Magnetization steps of spins 1/2 on a 12-site fragment of the simple cubic lattice

All 12 sites have spin s = 1/2. H = Σ J Sᵢ·Sⱼ over 14 bonds:
J = 1 on 1–2, 1–3, 2–5, 3–5, 4–5, 4–8, 5–6, 5–9, 7–8, 8–9, 8–10, 8–11, 10–12, 11–12
Bound the lowest energy E(S) of each total spin. With M the total Sᶻ, which M are provably the ground state's in H − hM?

Bounds on E(S) are rounded outwards (lower ones down, upper ones up), and the largest ε is rounded up. Gaps, steps and percentages come from the printed numbers.

The polarized state has E(6) = 14×0.25 = 3.5. A magnon Σ uᵢS⁻ᵢ lowers this by ε if εuᵢ = Σⱼ J sⱼ(uᵢ − uⱼ). Here Σⱼ J sⱼ is 1 on {1,2,3,4,9,10,11,12}, 2.5 on {5,8} and 0.5 on {6,7}, which leads to ε(ε − 1)³(ε⁴ − 5ε³ + 7ε² − (11/4)ε + 1/4)(ε⁴ − 6ε³ + 11ε² − (29/4)ε + 3/2) = 0. The largest ε is the top root of ε⁴ − 6ε³ + 11ε² − (29/4)ε + 3/2, just under 3.2735. Magnons are bosons whose hard cores and SᶻSᶻ repulsion (J > 0) only raise the energy, so E(6 − k) ≥ 3.5 − 3.2735k, and ε is the saturation field.

For S = 4, split H − 2M into solvable pieces and their symmetry images, whose minima add up to a lower bound. S(A) sums the spins on the sites A, and a ⊗ b → c gives the sizes of two spins and of their sum. M′ is a piece's own M:
  S₁·S₂ − M′ is least at 1/2 ⊗ 1/2 → 0: −0.75 − 1×0 = −0.75; likewise S₁·S₃, S₁₀·S₁₂ and S₁₁·S₁₂
  0.25 S₅·S(2,4,6) − 0.5M′ is least at 1/2 ⊗ 3/2 → 1: 0.25×(−1.25) − 0.5×1 = −0.8125 [8 images]
  0.5 S₅·S(2,3,4,9) is least at 1/2 ⊗ 2 → 3/2: 0.5×(−1.5) = −0.75; likewise S₈·S(4,9,10,11)
Bonds in several pieces get their full J: 0.5 + 2×0.25 = 1 on 2–5, 4–5; 4×0.25 = 1 on 5–6 (and bonds equivalent by symmetry). The pieces' fields total 2×1 = 2 on 1, 12; 1 + 2×0.5 = 2 on 2, 3, 10, 11; 4×0.5 = 2 on 4…9. The sum is −4×0.75 − 8×0.8125 − 2×0.75 = −11, so at M = S, E(S) ≥ −11 + 2S.

A moment bound minimizes ⟨H⟩ requiring only ⟨O†O⟩ ≥ 0 for spin polynomials O of a given degree (at degree 3, scalars and vectors on connected sites), and that S² acts as S(S+1) in the moments used. From degree 2 it also uses two facts about a sector's lowest state: ⟨[H, Sᵢ·Sⱼ×Sₖ]⟩ = 0, and ⟨[O, [H, O]]⟩ ≥ 0 for O = Σ c Sᵢ·Sⱼ. At S = 4 the sizes are 22 (<0.1 s), 312 (0.3 s) and 526 (0.6 s) moments. Certified bounds on E(S), with the pieces retuned for each S:
S | multiplets | magnons ≥ | pieces ≥ | degree 1 ≥ | degree 2 ≥ | degree 3 ≥ | trial ≤
5 | 11 | 0.226 | 0.100 | −7.830 | 0.226 | 0.226 | 0.227
4 | 54 | −3.047 | −3.000 | −9.382 | −2.616 | −2.612 | −2.610
3 | 154 | −6.321 | −4.750 | −10.501 | −4.049 | −4.008 | −3.985
2 | 275 | −9.594 | −5.500 | −9.954 | −5.303 | −5.298 | −5.296
1 | 297 | −12.868 | −5.500 | −9.332 | −5.056 | −5.030 | −5.023
0 | 132 | −16.141 | −5.500 | −8.329 | −4.669 | −4.630 | −4.626

Relative to the spectrum's width, about 3.5 + 5.296 = 8.796, the worst gaps to the trial energies are 131% for magnons (at S = 0), 9.9% for pieces (at S = 0), 92% for degree 1 (at S = 5), 0.73% for degree 2 (at S = 3) and 0.26% for degree 3 (at S = 3).

M = S is lowest wherever its trial energy − hS is below the lower bound − hS′ of every other spin S′. That proves these steps below saturation:
  M = 2 between h = 0 and −4.008 + 5.296 = 1.288
  M = 3 between h = −3.985 + 5.298 = 1.313 and −2.612 + 3.985 = 1.373
  M = 4 between h = −2.61 + 4.008 = 1.398 and 0.226 + 2.61 = 2.836
  M = 5 between h = 0.227 + 2.612 = 2.839 and 3.5 − 0.227 = 3.273
The widest of these, at 2/3 of the full M, spans 44% of the saturation field. With the upper and lower bounds swapped, the same test shows that S = 0 and 1 are never lowest at any h ≥ 0. The graph is bipartite, so Lieb–Mattis gives S = 2 at h = 0 without any numerics.